A particle in a polyomino of 21 squares

· · A · · ·
· B C · D ·
E F G H I J
K L M N · O
P Q R S · ·
· · T U · ·

A to U are unit squares. Bound the lowest eigenvalue λ of the continuum −∇² in the lettered region, with ψ = 0 on its walls. How much does λ rise when one square is removed?

Bounds, including those on each rise, are rounded outwards (lower ones down, upper ones up). Gaps and rises come from the printed bounds.

Enlarging the region lowers λ, so the enclosing 6×6 box gives λ ≥ π²(1/36 + 1/36) ≥ 0.5483. Rounding it into a disc of the same area 21 also lowers it (Faber–Krahn), so λ ≥ 2.4048²π/21 ≥ 0.8651. Along a wall-to-wall chord of length ℓ, the kinetic energy is at least π²/ℓ² per unit probability. Summed over the axis-parallel chords through a point, 1/ℓ² is 1/36 + 1/36 = 1/18 in G; 1/36 + 1/16 = 13/144 in F, H, M and R; 1/16 + 1/16 = 1/8 in L, N, Q and S; 1/36 + 1/9 = 5/36 in E; 1/16 + 1/9 = 25/144 in K and P; 1/36 + 1/4 = 5/18 in C, I, J and T; and no less in A, B, D, O and U. So λ ≥ π²/18 ≥ 0.5483.

The inscribed 4×3 rectangle EFGHKLMNPQRS gives λ ≤ 25π²/144 ≤ 1.714. A better trial state mixes the normalized ground states of three rectangles, each extended by zero: u₁ on EFGHKLMNPQRS (4×3, level 1.714), u₂ on BCFGLMQR (2×4, level 3.085) and u₃ on GHMNRSTU (2×4, level 3.085). Where they overlap, (∫uᵢuⱼ, ∫∇uᵢ·∇uⱼ) is (0.756, 0.934) for u₁u₂; (0.534, 0.660) for u₁u₃; (0.240, −0.533) for u₂u₃. These are rounded to the safe side, and ψ = 10u₁ + 4u₂ + 3u₃ has ∫ψ² ≥ 223.28 and ∫|∇ψ|² ≤ 350.053, so λ ≤ 1.568.

Hersch's method gives each shared edge its own number p, and adds p∫ψ² over that edge to the energy on one side and −p∫ψ² on the other, which changes nothing in total. Each square then separates into intervals with these Robin coefficients at their ends (∞ at walls), and λ is at least the lowest square's level. The table gives each interval's two coefficients and its ground state, with rounded constants and coordinates measured within the square, and adds up the exact levels, each rounded down.

square | x ends: ground state | y ends: ground state | level ≥
A | (∞, ∞): sin(πx) | (−2.94, ∞): sinh(2.92(1−y)) | 9.869 − 8.545 = 1.324
B | (∞, −0.16): sin(1.46x) | (−1.26, ∞): sinh(0.907(1−y)) | 2.136 − 0.822 = 1.314
C | (0.16, ∞): sin(1.67(1−x)) | (−1.3, 2.94): sinh(1.21(1−y) + 0.44) | 2.777 − 1.455 = 1.322
D | (∞, ∞): sin(πx) | (−2.94, ∞): sinh(2.92(1−y)) | 9.869 − 8.545 = 1.324
E | (∞, −1.2): sinh(0.790x) | (−0.25, ∞): sin(1.39(1−y)) | −0.625 + 1.941 = 1.316
F | (1.2, −0.03): cos(0.896x − 0.93) | (−0.26, 1.26): sin(0.707(1−y) + 0.51) | 0.802 + 0.499 = 1.301
G | (0.03, 1.07): cos(0.903x − 0.033) | (−0.28, 1.3): sin(0.697(1−y) + 0.49) | 0.815 + 0.485 = 1.300
H | (−1.07, 2.16): sinh(0.954(1−x) + 0.47) | (−0.12, ∞): sin(1.49(1−y)) | −0.910 + 2.221 = 1.311
I | (−2.16, 2.22): sinh(2.16(1−x) + 2.1) | (∞, 2.94): sin(2.45y) | −4.663 + 5.989 = 1.326
J | (−2.22, ∞): sinh(2.16(1−x)) | (2.94, ∞): sin(2.45(1−y)) | −4.675 + 5.989 = 1.314
K | (∞, −0.84): sin(0.682x) | (0.7, 0.25): cos(0.918y − 0.65) | 0.464 + 0.842 = 1.306
L | (0.84, −0.07): cos(0.749x − 0.84) | (0.55, 0.26): cos(0.861y − 0.57) | 0.561 + 0.741 = 1.302
M | (0.07, 0.68): cos(0.795x − 0.088) | (0.43, 0.28): cos(0.816y − 0.49) | 0.632 + 0.665 = 1.297
N | (−0.68, ∞): sin(0.949(1−x)) | (0.32, 0.12): cos(0.645y − 0.46) | 0.900 + 0.415 = 1.315
O | (∞, ∞): sin(πx) | (∞, −2.94): sinh(2.92y) | 9.869 − 8.545 = 1.324
P | (∞, −0.84): sin(0.682x) | (∞, −0.7): sin(0.921y) | 0.464 + 0.847 = 1.311
Q | (0.84, −0.41): sin(0.274x + 0.31) | (∞, −0.55): sin(1.11y) | 0.074 + 1.234 = 1.308
R | (0.41, 0.62): cos(0.969x − 0.40) | (1.65, −0.43): sin(0.600y + 0.35) | 0.939 + 0.360 = 1.299
S | (−0.62, ∞): sin(1.03(1−x)) | (0.93, −0.32): sin(0.509y + 0.50) | 1.057 + 0.258 = 1.315
T | (∞, 0.6): sin(1.88x) | (∞, −1.65): sinh(1.49y) | 3.533 − 2.223 = 1.310
U | (−0.6, ∞): sin(1.05(1−x)) | (∞, −0.93): sin(0.455y) | 1.108 + 0.207 = 1.315

Hence λ ≥ 1.297, set by M. Subdividing tightens this. Each row below uses the optimal p on its grid for the lower bound, and Rayleigh–Ritz with piecewise biquadratic functions for the upper one. Graded parts grow as 1:3:5:… from both ends.

parts per side | numbers p | functions | lower | upper | gap/upper | time
1 | 28 | 57 | 1.304 | 1.394 | 6.5% | 10 ms
2 equal | 140 | 281 | 1.337 | 1.384 | 3.4% | 30 ms
4 equal | 616 | 1233 | 1.358 | 1.380 | 1.6% | 70 ms
8 equal | 2576 | 5153 | 1.3689 | 1.3784 | 0.69% | 0.3 s
8 graded | 2576 | 5153 | 1.3726 | 1.3776 | 0.36% | 0.3 s
16 graded | 10528 | 21057 | 1.3760 | 1.3775 | 0.11% | 1.5 s

The certificate's 1.297 closes 84% of the gap between Faber–Krahn's 0.8651 and the upper bound 1.3775.

Removing a square can only raise λ. The same method encloses the new level, here for seven of the squares, favouring the well-occupied ones, beside the (uncertified) probability that each held before. Rises are measured from [1.3760, 1.3775].

removed | probability | lower | upper | rise
F | 11% | 2.127 | 2.133 | 54% to 56%
G | 12% | 2.245 | 2.252 | 62% to 64%
H, which cuts off DIJO | 2.2% | 1.646 | 1.651 | 19% to 20%
K | 3.8% | 1.702 | 1.706 | 23% to 24%
L | 19% | 2.715 | 2.724 | 97% to 98%
M | 22% | 3.084 | 3.095 | 123% to 125%
Q | 5.9% | 1.946 | 1.953 | 41% to 42%